14 strictly correlated electrons in a Gaussian cloud with a dome-shaped core

In continuous three-dimensional space, 14 electrons have a density ρ that is the sum of a part ∝ (1 − r²/4)^(3/2) for r < 2, holding 2, and a part ∝ exp(−r²/4), holding 12. Pairs at distance d repel with w = 1/d. V is the least mean repulsion of any plan, a joint distribution of the 14 positions with density ρ.

Bounds on V and on integrals are rounded outwards (lower ones down, upper ones up), and percentages come from the printed numbers unless stated otherwise. The tangent's constant term is rounded down.

For a closed-form bound, project each position stereographically to a unit vector X in four dimensions, with r = 1.8 on the equator. Then 1/d = cc′/|X − X′| for c² = 3.6/(3.24 + r²). By its tangent in |X − X′|² near 1.45², 1/|X − X′| is at least 0.7064 + 0.328 X·X′. The pair sums are squares of Σc and ΣcX less self-terms, and a mean square is at least the squared mean. With ∫ρc ≥ 9.940, ∫ρc² ≤ 7.440 and |∫ρcX| ≥ 0.53, this gives V ≥ ½[0.7064(9.940² − 7.440) + 0.328(0.53² − 7.440)] ≥ 31.0.

Upper bounds. The mean number N(r) within r is 1, 2, … at r = 0.832, 1.08, 1.27, 1.45, 1.61, 1.79, 1.97, 2.18, 2.38, 2.61, 2.87, 3.18, 3.65. Cut ρ into 2800 thin shells of equal weight, deal them into 200 equally likely configurations, optimize each one's angles and rotate it at random. Placing electrons at N(r) = t, 1 + t, 2 + t, … for 0 < t < 1 gives V ≤ 33.125, the zigzag t, 2 − t, 2 + t, 4 − t, 4 + t, … gives 33.077, and annealing the deal gives 33.065 (14 s).

Lower bounds. Suppose w ≥ g = u(r) + u(r′) + Σ_{l≤L} K_l(r, r′) P_l(cos θ) at all radii and mutual angles θ, where each kernel K_l is positive semidefinite. Summed over all pairs and self-pairs, its term is a sum of squared multipole moments, which average at least those of ρ (zero for l > 0). So V ≥ 13∫ρu + ½∬ρρK₀ − ½Σ∫ρK_l(r, r). A semidefinite program finds g in 20 radial splines, and interval arithmetic checks it everywhere, lowering it slightly where needed. Gaps to the best plan are relative to its repulsion:
L | unknowns | V ≥ | gap | time | g at r = r′ = 2
0 | 210 | 24.161 | 27% | 5 s | 0.250
1 | 420 | 31.246 | 5.5% | 9 s | 0.352 + 0.151 cos θ
2 | 630 | 32.552 | 1.6% | 9 s | 0.383 + 0.197 cos θ + 0.063 P₂
3 | 840 | 33.000 | 0.20% | 9 s | 0.405 + 0.238 cos θ + 0.109 P₂ + 0.036 P₃
4 | 1050 | 33.027 | 0.11% | 12 s | 0.411 + 0.250 cos θ + 0.127 P₂ + 0.049 P₃ + 0.011 P₄
6 | 1470 | 33.028 | 0.11% | 19 s | 0.411 + 0.250 cos θ + 0.126 P₂ + 0.049 P₃ + 0.011 P₄
Terms of g under 0.0005 in size are left out.

So 33.028 ≤ V ≤ 33.065. What follows is uncertified. In the best plan, multipole fluctuations account for 7% of the unrounded gap (l = 1), 4% (l = 2), 3% (l = 3) and 9% (l = 4). The rest is any other l, w − g on the plan's pairs, and discretization.

The bound's derivative approximates the Kantorovich potential v = δV/δρ; a trap −v would balance the repulsion. The last three columns are averages over the best plan, for an electron at r and for the count within r:
r | N(r) | ρ | v − v(4.5) | r² × outward force | distance to nearest neighbour | count's variance
0.47 | 0.20 | 0.44 | 4.31 | 0.17 | 1.4 | 0.2
0.69 | 0.59 | 0.41 | 4.11 | 0.50 | 1.4 | 0.2
1.1 | 2.10 | 0.32 | 3.61 | 1.65 | 1.5 | 0.6
1.4 | 3.73 | 0.24 | 3.18 | 2.85 | 1.6 | 0.8
1.6 | 4.92 | 0.19 | 2.89 | 3.73 | 1.7 | 1.1
1.8 | 6.08 | 0.14 | 2.60 | 4.68 | 1.7 | 0.3
2.1 | 7.63 | 0.089 | 2.18 | 5.98 | 1.9 | 1.8
2.4 | 9.07 | 0.064 | 1.79 | 7.13 | 2.0 | 0.8
2.7 | 10.37 | 0.044 | 1.44 | 8.11 | 2.1 | 0.3
3.2 | 12.04 | 0.021 | 0.934 | 9.41 | 2.3 | 0.6
4 | 13.45 | 0.0049 | 0.305 | 10.70 | 3.0 | 0.4
4.5 | 13.79 | 0.0017 | 0 | 11.22 | 3.3 | 0.2

How closely the rounded series for g follow w at r = r′ = 2:
θ | w | L = 1 | L = 2 | L = 4 | L = 6
15° | 1.915 | 0.498 | 0.630 | 0.814 | 0.813
30° | 0.966 | 0.483 | 0.593 | 0.723 | 0.722
45° | 0.653 | 0.459 | 0.538 | 0.606 | 0.606
60° | 0.500 | 0.428 | 0.474 | 0.496 | 0.496
75° | 0.411 | 0.391 | 0.409 | 0.410 | 0.410
90° | 0.354 | 0.352 | 0.352 | 0.352 | 0.352
105° | 0.315 | 0.313 | 0.307 | 0.314 | 0.314
120° | 0.289 | 0.277 | 0.277 | 0.288 | 0.289
150° | 0.259 | 0.221 | 0.252 | 0.258 | 0.258
180° | 0.250 | 0.201 | 0.249 | 0.250 | 0.249

Each program's dual is a relaxed pair distribution. In any plan 14 + 2⟨Σ_{i<j} P_l(cos θ)⟩ is a mean square, but these distributions need to keep it nonnegative only for l ≤ L:
l | L = 1 | L = 2 | L = 4 | L = 6 | plan
1 | 0.2 | 0.04 | 0.1 | 0.1 | 0.1
2 | −73 | 1.6 | 0.3 | 0.3 | 0.3
3 | 33 | −64 | 4 | 4 | 4
4 | 74 | 80 | 3 | 3 | 4
5 | −8 | 2.8 | 18 | 18 | 22
6 | −28 | 52 | 38 | 43 | 30